A waveguide of width 2 with two bulges

x | 0 | 4 | 8 | 9 | 11 | 13 | 15 | 21 | 23
ceiling | 2 | 4 | 4 | 2 | 1 | 1 | 2 | 1 | 0
floor | 0 | 1 | 2 | 1 | −1 | −2 | −2 | −2 | −2

Two hard walls run straight between these heights, and level beyond them. Bound the eigenvalues λₙ of −∇² below the continuum.

Bounds are rounded outwards (lower ones down, upper ones up), and all levels with the potential V are rounded down. Gaps and percentages come from the printed numbers.

The continuum's edge is π²/4 = 2.467401. A cross-section of width w costs at least V = π²/w², so the lowest level of −f″ + Vf is a lower bound. Trial states f(x) times the local transverse ground state instead see W = V + (π²(a² + ab + b²)/3 + (a − b)²/4)/w², where a and b are the floor's and ceiling's slopes. So every level of −f″ + Wf is an upper bound (Born–Huang).

x | w | a, b | Ww²
0 to 4 | 2 to 3 | 1/4, 1/2 | 55π²/48 + 1/64 = 11.32
4 to 8 | 3 to 2 | 1/4, 0 | 49π²/48 + 1/64 = 10.09
8 to 9 | 2 to 1 | −1, −2 | 10π²/3 + 1/4 = 33.15
9 to 11 | 1 to 2 | −1, −1/2 | 19π²/12 + 1/16 = 15.69
11 to 13 | 2 to 3 | −1/2, 0 | 13π²/12 + 1/16 = 10.75
13 to 15 | 3 to 4 | 0, 1/2 | 13π²/12 + 1/16 = 10.75
15 to 21 | 4 to 3 | 0, −1/6 | 109π²/108 + 1/144 = 9.968
21 to 23 | 3 to 2 | 0, −1/2 | 13π²/12 + 1/16 = 10.75

At the energy edge − κ², the solution that decays on the left starts with f′/f = κ. By Sturm, a level lies lower exactly if f has a node or ends with f′/f < −κ. In unit steps, integrate with each step's least V at κ = 1.3, and with its largest W at κ = 1.2. The integration carries unrounded values.

to x | w there | least V | f′/f | largest W | f′/f
1 | 9/4 | 1.950 | 1.106 | 2.831 | 1.333
2 | 5/2 | 1.579 | 0.927 | 2.237 | 1.123
3 | 11/4 | 1.305 | 0.769 | 1.812 | 0.922
4 | 3 | 1.097 | 0.624 | 1.497 | 0.739
5 | 11/4 | 1.097 | 0.583 | 1.334 | 0.609
6 | 5/2 | 1.305 | 0.690 | 1.615 | 0.729
7 | 9/4 | 1.579 | 0.858 | 1.993 | 0.943
8 | 2 | 1.950 | 1.054 | 2.523 | 1.196
9 | 1 | 2.467 | 1.280 | 33.149 | 5.7
10 | 3/2 | 4.386 | 1.883 | 15.689 | 3.830
11 | 2 | 2.467 | 1.336 | 6.973 | 2.447
12 | 5/2 | 1.579 | 0.956 | 2.689 | 1.351
13 | 3 | 1.097 | 0.667 | 1.721 | 0.911
14 | 7/2 | 0.806 | 0.419 | 1.195 | 0.574
15 | 4 | 0.617 | 0.173 | 0.878 | 0.260
16 | 23/6 | 0.617 | 0.002 | 0.678 | −0.105
17 | 11/3 | 0.672 | −0.107 | 0.741 | −0.478
18 | 7/2 | 0.734 | −0.169 | 0.814 | −1.462
19 | 10/3 | 0.806 | −0.170 | 0.897 | node
20 | 19/6 | 0.888 | −0.075 | 0.994 | –
21 | 3 | 0.984 | 0.127 | 1.108 | –
22 | 5/2 | 1.097 | 0.373 | 1.721 | –
23 | 2 | 1.579 | 0.780 | 2.689 | –

The first ends above −1.3 with no node, so no level is below 0.7774. The second has a node, so λ₁ ≤ 1.028. These and finer steps give these levels, where with V only the first is a bound:

step | levels with V | with W
1 | 0.7968, 1.111, 1.378, 1.461, 1.862, 1.925, 2.301, 2.3987 | 0.9253, 1.322, 1.750, 1.788, 2.304, 2.4347
1/4 | 0.8316, 1.167, 1.454, 1.546, 1.976, 2.044, 2.4250 | 0.8797, 1.247, 1.627, 1.672, 2.148, 2.291
1/32 | 0.8430, 1.185, 1.480, 1.574, 2.013, 2.081, 2.4565 | 0.8678, 1.227, 1.597, 1.643, 2.108, 2.251

Cutting off a lead 1.5 widths down with a Robin wall of coefficient κ leaves a tail that costs at least its threshold minus κ². So λₙ is at least the smaller of that and the cut region's n-th level, which finite elements bound by Lehmann–Goerisch. The same functions, with tails that decay at the rate κ, give upper bounds. Binding is the edge minus the upper bound.

n | κ | lower | upper | binding/edge | gap/binding
1 | 1.267 | 0.859910 | 0.859911 | 65.1% | 6.2×10⁻⁵%
2 | 1.119 | 1.21433 | 1.21434 | 50.8% | 0.00080%
3 | 0.9406 | 1.58245 | 1.58246 | 35.9% | 0.0011%
4 | 0.9202 | 1.62032 | 1.62033 | 34.3% | 0.0012%
5 | 0.6287 | 2.07200 | 2.07201 | 16.0% | 0.0025%
6 | 0.5104 | 2.20679 | 2.20680 | 10.6% | 0.0038%

Neumann cuts at x = 0 and 23 leave level 7 at or above 2.509, so exactly six levels lie below the edge. Of the binding energies of the first six, in steps of 1/32, V gives 101%, 102%, 112%, 105%, 115% and 148%, and W gives 100%, 99%, 98%, 97%, 91% and 83%. The stepped V also has one spurious level.